Ising model on the edge-centred cubic lattice, with J₁, J₂ and J₃

The infinite edge-centred cubic lattice consists of the integer points (x, y, z) with no odd coordinate (type A) or one (type B), with metric R² = x² + y² + z². Each site has a spin σ = ±1, and H = Σ J σᵢσⱼ, counting each pair once, with couplings labelled by symmetry class.

class | R² | example | pairs per site
1 | 1 | (0,0,0) to (1,0,0), A–B | 3/2
2 | 2 | (1,0,0) to (0,1,0), B–B | 3
3 | 4 | (0,1,0) to (2,1,0), B–B, no site at its midpoint | 3/2

Bound the ground-state energy per site, E₀, for (J₁, J₂, J₃) = (4, 3, 1), (−3, 2, 1), (−3, 1, 1) and (−3, 1, −3).

With spatial averages C = ⟨σᵢσⱼ⟩, the energy per site is E = (3/2)J₁C₁ + 3J₂C₂ + (3/2)J₃C₃. An inequality that holds in every state of a small cluster can be averaged over all the cluster's symmetry images. That makes it a linear constraint on these moments in any configuration, periodic or not. Below, a, b, c, … are the values on a cluster's sites, in order, and brackets give the classes of their pairs. Each step adds a constraint that the last optimum violates, and minimizes E again. The steps were picked from a wider search, with the final certificate known.

For (4, 3, 1), E = 6C₁ + 9C₂ + (3/2)C₃. Term by term, E ≥ −33/2 at the moments (C₁, C₂, C₃) = (−1, −1, −1).
On the equilateral triangle a (1,0,0), b (0,1,0), c (0,0,1) [all pairs in class 2], ⟨(a+b+c)²⟩ = 3 + 6C₂ ≥ 1, as the sum is odd, so L₁ = 1 + 3C₂ ≥ 0. It was −2 at the last optimum; now linear programming gives E ≥ −21/2 at (−1, −1/3, −1).
On the right triangle a (0,0,0), b (1,0,0), c (0,1,0) [ab, ac in class 1; bc in 2], (a+b+c)² ≥ 1 gives L₂ = 1 + 2C₁ + C₂ ≥ 0. It was −4/3; now E ≥ −13/2 at (−1/3, −1/3, −1).
On (1,0,0), (0,1,0), (2,1,0) [ab, ac in 2; bc in 3], (a+b+c)² ≥ 1 gives L₃ = 1 + 2C₂ + C₃ ≥ 0. It was −2/3; now E ≥ −11/2 at (−1/3, −1/3, −1/3).
The certificate is E + 11/2 = L₁ + 3L₂ + (3/2)L₃, in which no term is negative. From above, a search of periodic cells suggests σ = −1 only at (0,0,0), (0,2,0), (1,2,0), (0,0,1), (0,1,2), (1,2,2), (0,3,2), (0,0,3), with periods (2,0,2), (2,0,−2), (0,4,0) (16-site cell). Per cell 16 of 24, 32 of 48 and 16 of 24 pairs are antiparallel, which matches the optimum, so E₀ = −11/2.
Relative to the ordering energy (a uniformly random configuration’s energy minus this one’s), 11/2, the gap went 200%, 91%, 18%, 0, and dropping one constraint reopens it to 36% (L₁), 73% (L₂) or 18% (L₃). For general couplings the multipliers are (4J₂ − J₁ − 4J₃)/4 on L₁, 3J₁/4 on L₂ and 3J₃/2 on L₃. Varying J₃ alone, the proof holds for 0 ≤ J₃ ≤ 2. Below 0 the structure is beaten by σ = −1 only where y + z ≡ 0 mod 2 (4-site cell), with moments (−1/3, −1/3, 1). Above 2 it is beaten by σ = −1 only at (0,0,0), (2,1,0), (1,2,0), (2,0,1), (0,2,1), (1,0,2), (0,1,2), with periods (2,2,2), (2,−2,2), (−2,2,2) (16-site cell), with moments (−1/2, 0, −1).

For (−3, 2, 1), E = −(9/2)C₁ + 6C₂ + (3/2)C₃. With L₁ to L₃, E ≥ −7 at (1, −1/3, −1/3).
On the sites of L₂, (b+c−a)² ≥ 1 gives L₄ = 1 − 2C₁ + C₂ ≥ 0. It was −4/3; now E ≥ −4 at (1/3, −1/3, −1/3).
The certificate is E + 4 = (1/4)L₁ + (3/2)L₃ + (9/4)L₄. Take σ = −1 only at (0,0,0), (0,1,0), (0,2,0), (1,2,0), (0,3,0), (0,0,1), (1,2,2), (0,0,3), with periods (2,0,2), (2,0,−2), (0,4,0) (16-site cell). Per cell 8 of 24, 32 of 48 and 16 of 24 pairs are antiparallel, which matches the optimum, so E₀ = −4.
Relative to the ordering energy, 4, the gap went 75%, 0, and dropping one constraint reopens it to 13% (L₁), 25% (L₃) or 75% (L₄). As C₃ = −1/3 − (2/3)L₁ + L₃, any configuration within ε of E₀ has −1/3 − (8/3)ε ≤ C₃ ≤ −1/3 + (2/3)ε.

For (−3, 1, 1), E = −(9/2)C₁ + 3C₂ + (3/2)C₃. With L₁ to L₄, E ≥ −15/4 at (1/2, 0, −1).
The certificate is E + 15/4 = (3/8)L₃ + (9/4)L₄ + (9/8)(1 + C₃). Take σ = −1 only at (0,0,0), (1,0,0), (3,0,0), (0,1,0), (0,3,0), (0,0,1), (0,0,3), with periods (2,2,2), (2,−2,2), (−2,2,2) (16-site cell). Per cell 6 of 24, 24 of 48 and 24 of 24 pairs are antiparallel, which matches the optimum, so E₀ = −15/4.
Relative to the ordering energy, 15/4, dropping one constraint reopens the gap to 6.7% (L₃) or 60% (L₄). For general couplings the multipliers are (3J₁ + 12J₂)/8 on L₃, −3J₁/4 on L₄ and (12J₃ − 3J₁ − 12J₂)/8 on (1 + C₃). Varying J₃ alone, the proof holds for J₃ ≥ 1/4. Below 1/4 the structure is beaten by σ = −1 only at (0,0,0), (0,1,0), (0,2,0), (1,2,0), (0,3,0), (0,0,1), (1,2,2), (0,0,3), with periods (2,0,2), (2,0,−2), (0,4,0) (16-site cell), with moments (1/3, −1/3, −1/3).

For (−3, 1, −3), E = −(9/2)C₁ + 3C₂ − (9/2)C₃. With L₁ to L₄, E ≥ −7 at (1/3, −1/3, 1).
The certificate is E + 7 = (1/4)L₁ + (9/4)L₄ + (9/2)(1 − C₃). Take σ = −1 only where x ≡ 1 mod 2 (4-site cell). Per cell 2 of 6, 8 of 12 and 0 of 6 pairs are antiparallel, which matches the optimum, so E₀ = −7.
Relative to the ordering energy, 7, dropping one constraint reopens the gap to 7.1% (L₁) or 43% (L₄). As C₁ = 1/3 + (1/6)L₁ − (1/2)L₄, any configuration within ε of E₀ has 1/3 − (2/9)ε ≤ C₁ ≤ 1/3 + (2/3)ε.

The searches whose results were kept took 0.6 s.